Bounds on ground-state correlations in the extended Hubbard model on the dice lattice at n = 8/9

Spin-½ electrons move on an infinite two-dimensional lattice with sites A, B and C in each cell. Each cell's bonds, with the far end's cell offset in brackets, are A–B, B–A(1,0), C–A(1,0), B–A(0,1), C–A(0,1), C–A(1,1). Coordination numbers are 6 for A, and 3 for B and C.

  H = Σ_bonds [−t T_ij + V n_i n_j] + Σ_sites U d_i,

with T_ij = Σ_σ (c†_iσ c_jσ + h.c.), n_i = n_i↑ + n_i↓ and d_i = n_i↑ n_i↓. Here t = 1, V = 2 and U = 3. There are n = 8/9 electrons per site, or 8/3 per cell, and e is the ground-state energy per site. What can be proved about ⟨d(B00)⟩ and ⟨T(A00,B00)⟩ and about other local means, in any ground state averaged over the translations and point symmetries of H? Sites are named by position, so B10 is site B of cell (1,0).

Bounds and proved ranges are rounded outwards (lower ends down, upper ends up), and a tiny safety margin can shift even round values. Percentages and ratios come from the printed numbers.

Averaging also over spin rotations changes none of the means bounded here. The state's expectation values (moments) have the given density, and obey four more kinds of constraint. Minimizing and maximizing a mean over all symmetric moments that do so is a semidefinite program, whose dual certifies the range.

Positivity: ⟨O†O⟩ ≥ 0 for every O on one bond, and for all linear combinations of the following. Operators are taken from windows: those of radius 0 to 4, counted in bonds, around the site B00 hold 1, 4, 16, 25 and 49 sites. The largest supplies c_i; b_i. That of radius 1 supplies S_i; {n_i, n_i²}; c_i c_i; c†_i c_j; c_i c_j; ñ_i c_j; S_i c_j; c†_i c_j c_j; S_i S_j; S_i c_l; ñ_i c_l. Here a pair i, j is a bond; l is two bonds from i; ñ_i = n_i − 1; b_iσ = (2n_i,−σ − 1)c_iσ; S is the spin. Adjoints and all spin components are included. Positivity is also imposed for all O on the sites B00 C00 A01 A10. These involve 822 moments and give e ≥ 0.205.

Energy: a ground state lies below every trial state. Uncorrelated sites, filled at random so as to minimize just the on-site terms, have energy 256/81. A Hartree–Fock state (local spins up to 0.33, a net spin of 0.22 per site) gives e ≤ 0.363. Separate strips holding 5/6 of the bonds, in matrix-product states of bond dimension 50, give e ≤ 0.442. So the moments' energy is held below 0.363.

Stationarity: ⟨[H, O]⟩ = 0 for every number-conserving O. A search among O of low degree gave five independent equations with no new moments, raising the bound to 0.217. An example follows. We write X_ij = Σ_σ (c†_iσ c_jσ + h.c.) n_i,−σ.
O = Σ_σ c†_iσ c_jσ − h.c., with i = B11, j = A11, gives after merging equivalent terms
  −2⟨n(A11)⟩ + 2⟨n(B11)⟩ − ⟨X(A11,B11)⟩ + ⟨X(B11,A11)⟩ − 2⟨T(A11,A12)⟩ + 2⟨T(B01,B11)⟩ + 2⟨T(C01,B11)⟩ + ⟨T(C00,B11)⟩ + 4⟨n(A11) T(B11,A12)⟩ − 4⟨n(B01) T(A11,B11)⟩ − 4⟨n(C01) T(A11,B11)⟩ − 2⟨n(C00) T(A11,B11)⟩ = 0.
Without stationarity, the moments found at the lowest and highest ⟨d(B00)⟩ make it −1.59 and 1.25.

Stability: the state is a ground state of H − μN for some chemical potential μ, so ⟨O†[H − μN, O]⟩ ≥ 0. This is imposed for linear combinations of one-site operators from the window of radius 1. Since μ is unknown, they have to conserve N. For Hermitian O it is the sum rule ⟨[O, [H, O]]⟩ ≥ 0:
  O = d(B00) gives 3⟨X(B00,A00)⟩ ≥ 0;
  O = n(B00) gives 3⟨T(A00,B00)⟩ ≥ 0.

The table has the proved ranges as constraints are added, and then as some are weakened again.
constraints | ⟨d(B00)⟩ | ⟨T(A00,B00)⟩ | seconds
single bonds and energy | 0.000 to 0.627 | 0.155 to 1.886 | <0.1
positivity and energy | 0.235 to 0.502 | 0.187 to 0.578 | 12
+ stationarity | 0.261 to 0.480 | 0.261 to 0.556 | 12
+ stability | 0.261 to 0.480 | 0.261 to 0.556 | 13
no energy ceiling | 0.000 to 0.657 | −0.001 to 0.720 | 11
no energy ceiling and no stability | 0.000 to 0.657 | −0.731 to 0.720 | 10
For ⟨d(B00)⟩, stationarity narrows the range by 18%. With no ceiling it is 3.0 times as wide. For ⟨T(A00,B00)⟩, stationarity narrows the range by 25%. With no ceiling it is 2.4 times as wide, and there stability cuts 50% of the range.

With all constraints, and P_ij = c†_i↑ c†_i↓ c_j↓ c_j↑ + h.c., the proved ranges are these, beside uncertified values.
mean | bonds apart | proved range | best trial state
⟨n(B00)⟩ | 0 | 1.031 to 1.302 | 1.298
⟨n(A00)⟩ | 0 | 0.063 to 0.604 | 0.071
⟨d(B00)⟩ | 0 | 0.261 to 0.480 | 0.309
⟨d(A00)⟩ | 0 | 0.000 to 0.220 | 0.001
⟨T(A00,B00)⟩ | 1 | 0.261 to 0.556 | 0.291
⟨T(A00,A01)⟩ | 2 | −0.112 to 0.257 | 0.047
⟨S(A00)·S(B00)⟩ | 1 | −0.089 to 0.017 | −0.009
⟨S(A00)·S(A01)⟩ | 2 | −0.072 to 0.051 | −0.0002
⟨n(A00) n(B00)⟩ | 1 | 0.042 to 0.189 | 0.081
⟨n(A00) n(A01)⟩ | 2 | 0.000 to 0.866 | 0.005
⟨P(A00,B00)⟩ | 1 | −0.141 to 0.228 | 0.011

The sign of the spin correlation is left open for ⟨S(A00)·S(B00)⟩ and ⟨S(A00)·S(A01)⟩. The ranges prove, for instance, ⟨n(B00)⟩ > ⟨n(A00)⟩ and ⟨d(B00)⟩ > ⟨d(A00)⟩. The energy itself is known to 5.2% of the 2.797 gained over the uncorrelated sites: 0.217 ≤ e ≤ 0.363.